Consistent marginals for the spin-1 Heisenberg chain with a field along x

Each site n ∈ ℤ has a spin Sₙ of length 1 (ħ = 1), and

H = Σₙ [Sₙ·Sₙ₊₁ − 1.5 Sˣₙ].

Bound the ground-state energy per site, e, by requiring a cluster's density matrix to look translation invariant.

Gaps and percentages come from the printed, rounded numbers, unless stated otherwise.

On S₁S₂S₃, sharing each term equally among its copies gives

K = (1/2) (S₁·S₂ + S₂·S₃) − (1/2) (Sˣ₁ + Sˣ₂ + Sˣ₃),

whose translates add up to H. The lowest of the 27 levels of K is −2. So e ≥ −2 (bounds are verified and rounded outwards). Averaged over translations, the true state has the same reduced density matrix (marginal) on S₁S₂ and S₂S₃, and minimizing ⟨K⟩ under that condition raises the bound to −1.688. To see what matters, each row below requires one more operator to have the same mean on all its copies in the cluster. Each was picked for its gain and simplicity, from up to 13 tried at that step.

operator | copies' means in the previous optimal density matrix | e ≥ | part of the full gain so far | lost if only this row is dropped (from unrounded values)
Sˣₙ | 0.75, −0.50, 0.75 | −1.712 | 92% | 0.5%
(Sˣₙ)² | 0.50, 0.63, 0.50 | −1.697 | 97% | 0.9%
Sˣₙ(Sˣₙ₊₁)² | 0.090, 0.077 | −1.695 | 98% | 1%
(Sˣₙ)²Sˣₙ₊₁ | 0.078, 0.098 | −1.691 | 99% | 1%

The multipliers of these conditions add terms that cancel between translates. Rounded, they give the certificate

K′ = 0.5 S₁·S₂ + 0.5 S₂·S₃ − 0.7 Sˣ₁ − 0.1 Sˣ₂ − 0.7 Sˣ₃ + 0.3 (Sˣ₁)² − 0.6 (Sˣ₂)² + 0.3 (Sˣ₃)² + 0.4 Sˣ₁(Sˣ₂)² − 0.4 Sˣ₂(Sˣ₃)² − 0.4 (Sˣ₁)²Sˣ₂ + 0.4 (Sˣ₂)²Sˣ₃.

The lowest of the 27 levels of K′ is −1.7052. The lowest is a root of 1000λ³ + 2000λ² + 20λ − 823. So e ≥ −1.706. The last row's −1.691 uses the multipliers before rounding, and the full −1.688 uses all the conditions, in separate certificates.

Matrix-product states of bond dimension χ give e ≤ −1.528 (χ = 2), −1.551 (χ = 4), −1.556 (χ = 8) and −1.557 (χ = 16 to 32). The best product state found has −1.281, so the correlation energy is about 0.276. The table's three lower bounds impose no condition, equal means for the terms of H, and equal marginals. The gap from the third to −1.557 is given relative to the correlation energy.

cluster | states | no condition | terms of H | marginals | gap | time
S₁S₂ | 9 | −2 | −2 | −2 | 161% | 0.01 s
S₁S₂S₃ | 27 | −2 | −1.712 | −1.688 | 47% | 0.02 s
S₁…S₄ | 81 | −1.754 | −1.649 | −1.62501 | 25% | 0.1 s

Hence −1.62501 ≤ e ≤ −1.557. The lower bound comes from the marginals on S₁…S₄, by a separate certificate that is not printed. On S₁…S₄, operators outside H close 26% of the gap left at −1.649.

uncertified mean | optimum on 3 spins | on 4 | trial state
Sₙ·Sₙ₊₁ | −1.214 | −1.250 | −1.162
Sˣₙ | 0.316 | 0.250 | 0.264
(Sˣₙ)² | 0.584 | 0.550 | 0.582
Sˣₙ(Sˣₙ₊₁)² | 0.116 | 0.050 | 0.081
(Sˣₙ)²Sˣₙ₊₁ | 0.116 | 0.050 | 0.081

The optimum has entropy 0.30 bits on S₁S₂S₃ but 1.49 on S₁S₂, a drop that no translation-invariant state can have. On S₁…S₄ the drop is 1.5 bits.

With coefficient g on O = Sˣₙ, equal marginals within S₁…S₄ and freshly optimized trial states with χ ≤ 16 give:

g | e ≥ | e ≤ | product state | gap | ⟨O⟩ at the optimum | in the trial state
−0.375 | −1.501 | −1.401 | −1.018 | 26% | 0.000 | 0.000
−0.75 | −1.501 | −1.421 | −1.070 | 23% | 0.000 | 0.100
−1.5 | −1.62501 | −1.557 | −1.281 | 25% | 0.250 | 0.264
−2.25 | −1.876 | −1.821 | −1.633 | 29% | 0.500 | 0.443
−3 | −2.266 | −2.226 | −2.125 | 40% | 0.620 | 0.637